Which of these steps are valid? Checking proposed lower bounds for the ³P° energy of Ca¹²⁺

In Ca¹²⁺, N = 8 electrons move around a fixed nucleus of charge Z = 20. In atomic units their nonrelativistic Hamiltonian is H = Σ h_i + Σ 1/r_ij, with h = −½∇² − Z/r and the second sum over the 28 pairs. We bound E, the lowest energy with total spin S = 1, orbital angular momentum L = 1 and odd parity, in the continuum and not just in a basis set. H conserves those and the z components of S and L, so we fix them all. States and levels of H always mean those of this sector. Working is shown rounded, but the final bounds have been verified in interval arithmetic from the exact integrals. Bounds on E are rounded outwards, and other bounds may be too. Some working uses unrounded values, so its last digits may not match, and a number printed as zero may only be small.

Shells and pairs
The levels of h are −Z²/2n², which is −200 for the K shell (1s) and −50 for the L shell (2s and 2p). Call everything orthogonal to them external, or X. There h ≥ −Z²/18 = −22.2. The lowest occupation of the shells is K²L⁶, with a one-electron energy of −(7/4)Z² = −700. Its only ³P° term comes from the configuration 1s² 2s 2p⁵. Call it Φ. Here are the hydrogenic pair states, with the mean number of pairs that Φ has in each.
pair | number | ⟨r₁₂⟩ | ⟨1/r₁₂⟩
1s² ¹S | 1 | 0.1094 | 12.50
1s2s ¹S | 1/2 | 0.3085 | 4.636
1s2s ³S | 3/2 | 0.3131 | 3.759
1s2p ¹P° | 5/2 | 0.2554 | 5.197
1s2p ³P° | 15/2 | 0.2691 | 4.515
2s² ¹S | 0 | 0.4232 | 3.008
2s2p ¹P° | 1 | 0.3363 | 3.828
2s2p ³P° | 4 | 0.4453 | 2.656
2p² ¹S | 2/3 | 0.3416 | 4.336
2p² ³P | 6 | 0.3609 | 3.281
2p² ¹D | 10/3 | 0.3532 | 3.703
The pairs 2s² ¹S and 2p² ¹S have the same symmetry. The element between them is 0.09438 for r₁₂.

The upper bound
Summed over the pairs, the repulsion is 12.50 + (1/2)·4.636 + (3/2)·3.759 + (5/2)·5.197 + (15/2)·4.515 + 3.828 + 4·2.656 + (2/3)·4.336 + 6·3.281 + (10/3)·3.703 = 116.7, so the hydrogenic state has the energy −583.3. With Z − q in place of Z in its orbitals, it has −(7/4)(Z² − q²) + 5.834(Z − q). That is least at q = 1.67, and gives E ≤ −588.1. Hydrogenic orbitals with the separate charges 19.6 for 1s, 18.1 for 2s and 16.6 for 2p, made orthogonal in order of n, give E ≤ −591.3.

A valid lower bound to start from
Bazley's inequality says that 1/r₁₂ ≥ Π(Π r₁₂ Π)⁻¹Π for any projector Π on pair states. For each pair we may choose Π according to where the other electrons are, since that commutes with everything that acts on the pair. Take Π to project on the KK, KL or LL pair states, whichever makes the number of K electrons 2. The resulting Hamiltonian conserves the occupation of the shells. With two K electrons, each pair within the K and L shells keeps a repulsion of 1/⟨r₁₂⟩. The exception is 2s² ¹S with 2p² ¹S, whose 2 × 2 matrix has to be inverted. That gives them 2.518 and 3.120, with −0.6957 between them. All other pairs keep nothing.

Φ keeps a repulsion of 9.143 + (1/2)·3.241 + (3/2)·3.194 + (5/2)·3.915 + (15/2)·3.716 + 2.973 + 4·2.246 + (2/3)·3.120 + 6·2.771 + (10/3)·2.831 = 93.3, which gives an energy of −606.7. Each other occupation that occurs in the sector has a floor under its energy.
occupation | one-electron energy ≥ | lowest term | repulsion kept | floor
K²L⁵X | −672.2 | 1s² 2s² 2p³ ⁴S° | 70.0 | −602.3
K²L⁴X² | −644.4 | 1s² 2s² 2p² with 1s² 2p⁴ ³P | 52.0 | −592.5
Of the remaining occupations that symmetry doesn't rule out, K²L³X³ has the lowest floor, −579.9.
So −606.7 ≤ E ≤ −591.3. Here, as exercises, are some proposals for other steps that a proof might take. We set them knowing the answers, and any of them may be wrong on purpose. An operator inequality has to hold in every state, so one test function can refute it, but only an argument can confirm it.

Proposal 1
For ψ = 2s2p ³P°, start from Bazley's inequality for a higher power, 1/r₁₂³ ≥ |ψ⟩⟨ψ|/⟨r₁₂³⟩, and take the cube root of both sides.
Check: The two sides don't commute, but powers between 0 and 1 preserve inequalities between positive operators all the same (Löwner and Heinz). So the step is valid. With ⟨r₁₂³⟩ = 0.126 it keeps 1.99, against 1/⟨r₁₂⟩ = 2.25.

Proposal 2
Keep part of the repulsion in all the other pair states too. With ψ = 2p² ³P, V = 1/r₁₂ and Q = 1 − |ψ⟩⟨ψ|, use V ≥ 1.81|ψ⟩⟨ψ| + 0.6QVQ.
Check: Bazley's loss Δ = 3.281 − 1/0.3609 = 0.511 is a Schur complement: it is what the coupling QVψ costs when all of QVQ is there to resist it. With only 0.4 of QVQ left, the cost is Δ/0.4 = 1.28, and it is reached by f = [1 + c(r₁₂ − ⟨r₁₂⟩)]ψ with c = 1/(0.4⟨r₁₂⟩) = 6.93. So ψ can keep up to 2.005, and the step is valid.

Proposal 3
Use Onsager's inequality, Σ 1/r_ij ≥ Σ (w∗σ)(r_i) − ½∫σ(w∗σ) − Nw(0)/2 for any charge σ, with w(r) = 1/max(r, 0.19).
Check: This w is at most 1/r. The argument also needs the w-energy of the electrons minus σ to be nonnegative, so the Fourier transform of w must be nonnegative. This w is the potential of a charged sphere, with the transform (4π/k²) sin(0.19k)/(0.19k). That is negative at k = 24, so the argument is false.

Proposal 4
Use Temple's inequality, E ≥ μ − σ²/(β − μ), where μ and σ² are the mean and variance of H in Φ. For the second level β, take the one-electron energy of K²L⁵X.
Check: Here μ = −583.3 and σ² = 567. With β = −672.2, the formula gives −577.0. The inequality needs β to be above μ, and no higher than the true second level. The second condition holds, since the repulsion is positive. But the first fails, and the result is above our upper bound, so the step is false. A better β is available. What we have proved is that H is at least −602.3 on the sector's states orthogonal to Φ, so by the min-max principle its second level is at least that. That floor isn't clearly above μ, so Temple's inequality is of no use.

Proposal 5
Bound the repulsion from above by the kinetic energy, so as to control a term of the wrong sign. For singlet pairs such as 2p² ¹S, use 1/r₁₂ ≤ 0.03(−½∇₁² − ½∇₂²) + 12.
Check: In that state the two sides are 4.34 and 15.0. The pair's kinetic energy is that of its centre of mass, which can be as small as we like, plus −∇² in the relative position. A singlet's relative motion has even angular momentum, at least l = 0. So we need the lowest such level of the hydrogenic operator −0.03∇² − 1/r, which is −1/(4·0.03) = −8.33, to be at least −12. The step is valid.

Proposal 6
The same floors, taken over all terms, show that the ground-state energy of Ca¹³⁺ is at least −580.1. One more electron has h ≥ −200, and its repulsion is positive, so E ≥ −780.1.
Check: For each position of the last electron, the state is antisymmetric in the other seven, so their bound applies. So the step is valid. But it forgets the Pauli principle between the last electron and the others, and puts it in the full K shell, which costs (3/8)Z² = 150.

Proposal 7
Give both ψ = 2p² ¹D and the excited pair ψ′ = 2p3p ¹D some repulsion, with 1/r₁₂ ≥ 2.69|ψ⟩⟨ψ| + 1.2|ψ′⟩⟨ψ′|.
Check: The mean distances are 0.3532 and 0.6647, whose inverses are 2.83 and 1.50, so each term would be valid alone. But the two states have the same symmetry, and r₁₂ has an element of size 0.0960 between them. The sum is valid exactly if the 2 × 2 matrix of r₁₂ is at most diag(1/2.69, 1/1.2). The diagonal margins are 0.0185 and 0.169, and their geometric mean, 0.0559, has to be at least that element. So the step is false. The second coefficient would have to come down to 1/(0.6647 + 0.0960²/0.0185) = 0.861.